The lowest energy per electron in the attractive Hubbard model on the anisotropic triangular lattice

Spin-½ electrons move on an infinite two-dimensional lattice. The bond vectors, in the lattice basis, are of two types:
  α (sides): (1,0), (0,1), with t = 1
  β (one diagonal): (1,1), with t = 0.3
Each site has six bonds.

  H = −Σ_bonds t T_ij + Σ_sites U d_i,

with T_ij = Σ_σ (c†_iσ c_jσ + h.c.), n_i = n_i↑ + n_i↓ and d_i = n_i↑ n_i↓. Here U = −4. What is the least x = x_c for which H + xN ≥ 0 at every electron number N? Then −x_c is the infimum of the energy per electron.

Bounds are rounded outwards (lower ones down, upper ones up), and Lanczos's values of Δ up. Percentages come from the printed bounds.

A lower bound on x_c. A pair of energy Δ shows that x_c ≥ −Δ/2. The one-electron band is ε = −2 cos k₁ − 2 cos k₂ − 0.6 cos(k₁ + k₂). Apply c†_i↑ c†_i↓, summed over the cells R with phase exp(ik·R) at k = (0, 0), to the empty lattice. Lanczos's recursion from this state has the diagonal elements −4, −360/209, ≈−0.84623, ≈−1.4622, ≈−1.0793 and squared couplings 16.72, ≈18.943, ≈16.338, ≈15.830. Numbers marked ≈ are rounded from exact fractions, which the later steps use. Two vectors give Δ = −598/209 − √(56644/43681 + 16.72) ≤ −7.1058, and further ones −8.2347, −8.6862 and −8.8987.
A larger basis has every configuration, up to translation, that H reaches in a few steps from a pair within one site. With 127 of them, the lowest Δ is about −9.129 at k = (0, 0), −7.747 at (0, π/2), −5.657 at (0, π), −5.679 at (2π/3, −2π/3), −4.891 at (2π/3, 2π/3), −5.025 at (π, π/2) and −4.176 at (π, π). At k = (0, 0) the proved bounds are:
steps | configurations | x_c is at least
1 | 7 | 3.6905
2 | 19 | 4.2089
3 | 37 | 4.4032
4 | 61 | 4.4917
6 | 127 | 4.5643
9 | 271 | 4.5980
12 | 469 | 4.6088
One electron at k = (0, 0) has energy at most −4.6000, so x_c ≥ 4.6, which is no better.

An upper bound. Spread the terms of one cell of H + xN over equivalent places in a cluster operator h, or in several (I, II, …). The whole is then a positive sum of symmetric copies of these, so if the empty state is lowest in each, it is an exact ground state. The table has the least x for which this was proved, with each type of term's total shared equally and with the shares optimized. In equal sharing, each of several clusters counts once for every symmetric copy that it has per cell. Sites are named by position, so 10 is the site at (1,0).
row | sites | bonds | equal weights | optimized | excess over 4.6088 | seconds
(a) | 00 01; 00 11 | 1α; 1β | 7.083 | 5.708 | 24% | <0.1
(b) | 00 01 11 | 2α 1β | 5.563 | 5.407 | 17% | <0.1
(c) | 00 01 10 11 | 4α 1β | 5.304 | 5.249 | 14% | <0.1
(d) | 00 01 02 11 12 | 5α 2β | 5.438 | 5.138 | 11% | 0.2
(e) | 00 01 02 10 11 12 | 7α 2β | 5.332 | 5.072 | 10% | 0.3
(f) | 00 01 10 11 12 21 | 6α 3β | 5.691 | 5.063 | 9.9% | 0.4
(g) | 00 01 10 11 12 21 22 | 8α 4β | 5.409 | 5.012 | 8.7% | 0.9

Row (a), with sites numbered from 1 as listed, has bonds α 12 in I and β 12 in II. At x = 5.71, take
  h on I = −2 T_12 − 3.478(d_1 + d_2)/2 + 4.965(n_1 + n_2)/2.
  h on II = −0.3 T_12 − 0.522(d_1 + d_2)/2 + 0.745(n_1 + n_2)/2.
With 1, 2, … electrons the lowest levels are all positive: about 0.48, 0.002, 3.71, 6.45 on I; 0.07, 0.0005, 0.56, 0.97 on II. So x_c ≤ 5.71. The table's 5.708 has a separate certificate, not shown, with less rounded coefficients.

Row (b) has bonds α 12 23, β 13. At x = 5.41, take
  h = −2(T_12 + T_23)/2 − 0.3 T_13 − 1.77(d_1 + d_3)/2 − 2.23 d_2 + 2.813(n_1 + n_3)/2 + 2.597 n_2.
The levels are all positive: about 0.25, 0.003, 1.43, 2.38, 5.11, 6.82. So x_c ≤ 5.41. The table's 5.407 has a separate certificate.

Row (d) has bonds α 12 23 24 35 45, β 14 25. At x = 5.14, take
  h = −0.519 T_12 − 0.734 T_23 − 0.519 T_24 − 0.228 T_35 + 0.214 T_14 − 0.514 T_25 + 0.001 d_1 − 2.534 d_2 − 0.838 d_3 − 0.001 d_4 − 0.628 d_5 + 0.214 n_1 + 2.822 n_2 + 1.078 n_3 + 0.215 n_4 + 0.811 n_5.
The levels are all positive: about 0.0005, 0.001, 0.001, 0.002, 0.46, 0.82, 1.73, 2.22, 4.87, 6.28. So x_c ≤ 5.14. The table's 5.138 has a separate certificate.

Row (e) has bonds α 12 14 23 25 36 45 56, β 15 26. At x = 5.08, take
  h = −0.655(T_12 + T_56)/2 − 0.107(T_14 + T_36)/2 − 0.613(T_23 + T_45)/2 − 0.625 T_25 − 0.3(T_15 + T_26)/2 − 0.81(d_1 + d_6)/2 − 2.817(d_2 + d_5)/2 − 0.373(d_3 + d_4)/2 + 1.108(n_1 + n_6)/2 + 3.298(n_2 + n_5)/2 + 0.674(n_3 + n_4)/2.
The levels are all positive: about 0.07, 0.003, 0.25, 0.40, 0.77, 1.01, 1.43, 1.65, 2.71, 3.38, 5.14, 6.16. So x_c ≤ 5.08. The table's 5.072 has a separate certificate.

Row (g) is best, and equal weights reach only 5.304. Result: 4.6088 ≤ x_c ≤ 5.012. So no larger complex can lie more than 0.4032 per electron below the best of the trial states. The upper bound comes from row (g), by a separate certificate that is not shown.